The order of the low levels of BeH₂⁴⁺ (isosceles triangle with apex angle 120°, R = 1.25 bohr)

Two electrons move in the continuum around fixed nuclei: H(1) and H(2) are each a distance R from Be, at an angle of 120°, where R = 1.25. In atomic units Ĥ = h₁ + h₂ + 1/r₁₂, with h = −∇²/2 − 1/r_H(1) − 4/r_Be − 1/r_H(2). Energies omit the nuclear repulsion, 2·4/1.25 + 1/2.165 ≈ 6.862. The point group is C2v, with H(1) at (0, 1.08, −0.42), Be at (0, 0, 0.21) and H(2) at (0, −1.08, −0.42). Levels are numbered 1¹A₁, 2¹A₁, … in each sector. How much of their order can be proved?

Bounds are rounded outwards (lower ones down, upper ones up). Gaps come from the printed numbers.

The states of h below −0.87 are counted by the eigenvalues above 1 of its Birman–Schwinger kernel. Expanding that in 1950 Sturmians, with a bound on the rest, shows that eigenvalue number 31 is at most 0.935, so there are only 30: 13×a₁ + 7×b₂ + 7×b₁ + 3×a₂. Gaussian orbitals |i⟩ approximate those, and 4×b₂ + 7×a₁ + 3×b₁ + a₂ more allow for correlation. Bounds on their residuals prove h ≥ Σ eᵢ|i⟩⟨i| − 0.87(1 − P), where P projects on all 45. These are the main ones used below, with their radius about the centre of charge, their mean inverse distance from each kind of centre (which shows where they sit) and their e:

orbital | √⟨r²⟩ | ⟨1/r_H(1)⟩ | ⟨1/r_Be⟩ | e
1a₁ | 0.476 | 0.80 | 4.00 | −9.606
1b₂ | 1.20 | 1.03 | 1.05 | −3.832
2a₁ | 1.22 | 0.99 | 1.13 | −3.789
1b₁ | 1.22 | 0.68 | 1.10 | −3.319
3a₁ | 1.4 | 0.60 | 1.10 | −3.140
2b₂ | 1.8 | 0.71 | 0.71 | −2.087
4a₁ | 1.9 | 0.72 | 0.65 | −2.084
1a₂ | 2.0 | 0.58 | 0.60 | −1.903
5a₁ | 2.2 | 0.54 | 0.62 | −1.856

Without repulsion a configuration has its bare energy, the sum of its e. A state with an electron outside P is only known to lie above −9.606 − 0.87 = −10.476, a ceiling on every bound from these orbitals. Bazley's projection restores part of the repulsion: by Cauchy–Schwarz, 1/r₁₂ is at least the operator that is (Q r₁₂ Q)⁻¹ on a set Q of configurations and 0 elsewhere, so that replacement lowers every level. Here Q holds all 2025 products, and the true Ĥ in the same space gives upper bounds (22 s). Each gap is relative to the level's distance below the one-electron ion at −9.604.

level | leading configuration (uncertified) | its bare energy | lower | upper | gap
1¹A₁ | (1a₁)² 98% | −9.606 − 9.606 = −19.212 | −17.021 | −16.859 | 2.2%
1³A₁ | 1a₁ 2a₁ 97% | −9.606 − 3.789 = −13.395 | −12.547 | −12.537 | 0.34%
1³B₂ | 1a₁ 1b₂ 98% | −9.606 − 3.832 = −13.438 | −12.543 | −12.531 | 0.41%
1¹B₂ | 1a₁ 1b₂ 96% | −9.606 − 3.832 = −13.438 | −12.462 | −12.435 | 0.95%
2¹A₁ | 1a₁ 2a₁ 95% | −9.606 − 3.789 = −13.395 | −12.414 | −12.376 | 1.4%
1³B₁ | 1a₁ 1b₁ 97% | −9.606 − 3.319 = −12.925 | −12.016 | −12.003 | 0.54%
1¹B₁ | 1a₁ 1b₁ 94% | −9.606 − 3.319 = −12.925 | −11.931 | −11.902 | 1.3%
2³A₁ | 1a₁ 3a₁ 96% | −9.606 − 3.140 = −12.746 | −11.900 | −11.890 | 0.44%
3¹A₁ | 1a₁ 3a₁ 93% | −9.606 − 3.140 = −12.746 | −11.803 | −11.774 | 1.3%
3³A₁ | 1a₁ 4a₁ 94% | −9.606 − 2.084 = −11.690 | −11.104 | −11.090 | 0.94%
4¹A₁ | 1a₁ 4a₁ 93% | −9.606 − 2.084 = −11.690 | −11.101 | −11.086 | 1.0%
2³B₂ | 1a₁ 2b₂ 94% | −9.606 − 2.087 = −11.693 | −11.073 | −11.058 | 1.0%
2¹B₂ | 1a₁ 2b₂ 89% | −9.606 − 2.087 = −11.693 | −11.057 | −11.039 | 1.3%
1³A₂ | 1a₁ 1a₂ 95% | −9.606 − 1.903 = −11.509 | −10.964 | −10.951 | 0.97%
1¹A₂ | 1a₁ 1a₂ 95% | −9.606 − 1.903 = −11.509 | −10.963 | −10.949 | 1.0%
4³A₁ | 1a₁ 5a₁ 73% | −9.606 − 1.856 = −11.462 | −10.947 | −10.935 | 0.90%

The same calculation puts every other level at −10.911 or above, so exactly 8·1 + 8·3 = 32 states lie lower, counting each level's spin and spatial degeneracy. The proved order is 1¹A₁ < {1³A₁, 1³B₂} < 1¹B₂ < 2¹A₁ < 1³B₁ < 1¹B₁ < 2³A₁ < 3¹A₁ < {3³A₁, 4¹A₁} < 2³B₂ < 2¹B₂ < {1³A₂, 1¹A₂} < 4³A₁, with overlapping enclosures in braces. Repulsion puts 1³A₁ below 1¹B₂, although 1a₁ 2a₁ starts 0.043 above 1a₁ 1b₂.

Separate Temple–Lehmann bounds with correlated Gaussians narrow 1¹A₁ to [−16.8683166, −16.8683042], 1³A₁ to [−12.538838, −12.538449], 1³B₂ to [−12.5328184, −12.5327633], 2¹A₁ to [−12.38020, −12.37970] and 3¹A₁ to [−11.7781, −11.7769]. That sharpens the order to 1¹A₁ < 1³A₁ < 1³B₂ < 1¹B₂ < 2¹A₁ < 1³B₁ < 1¹B₁ < 2³A₁ < 3¹A₁ < {3³A₁, 4¹A₁} < 2³B₂ < 2¹B₂ < {1³A₂, 1¹A₂} < 4³A₁.

Where one configuration makes up at least half of both a triplet and a singlet of the same symmetry, the best of these enclosures test Hund's rule. The means are those of the pure configuration in each spin:

configuration | levels | ⟨r₁₂⟩ | ⟨1/r₁₂⟩ | singlet − triplet | lower level
1a₁ 2a₁ | 1³A₁, 2¹A₁ | 1.30, 1.25 | 0.898, 1.10 | [0.158249, 0.159138] | triplet
1a₁ 1b₂ | 1³B₂, 1¹B₂ | 1.24, 1.17 | 0.948, 1.10 | [0.0707633, 0.0978184] | triplet
1a₁ 1b₁ | 1³B₁, 1¹B₁ | 1.23, 1.15 | 0.977, 1.14 | [0.072, 0.114] | triplet
1a₁ 3a₁ | 2³A₁, 3¹A₁ | 1.33, 1.28 | 0.898, 1.08 | [0.1119, 0.1231] | triplet
1a₁ 4a₁ | 3³A₁, 4¹A₁ | 1.82, 1.82 | 0.635, 0.649 | [−0.011, 0.018] | undecided
1a₁ 2b₂ | 2³B₂, 2¹B₂ | 1.79, 1.77 | 0.676, 0.716 | [0.001, 0.034] | triplet
1a₁ 1a₂ | 1³A₂, 1¹A₂ | 1.96, 1.96 | 0.593, 0.599 | [−0.012, 0.015] | undecided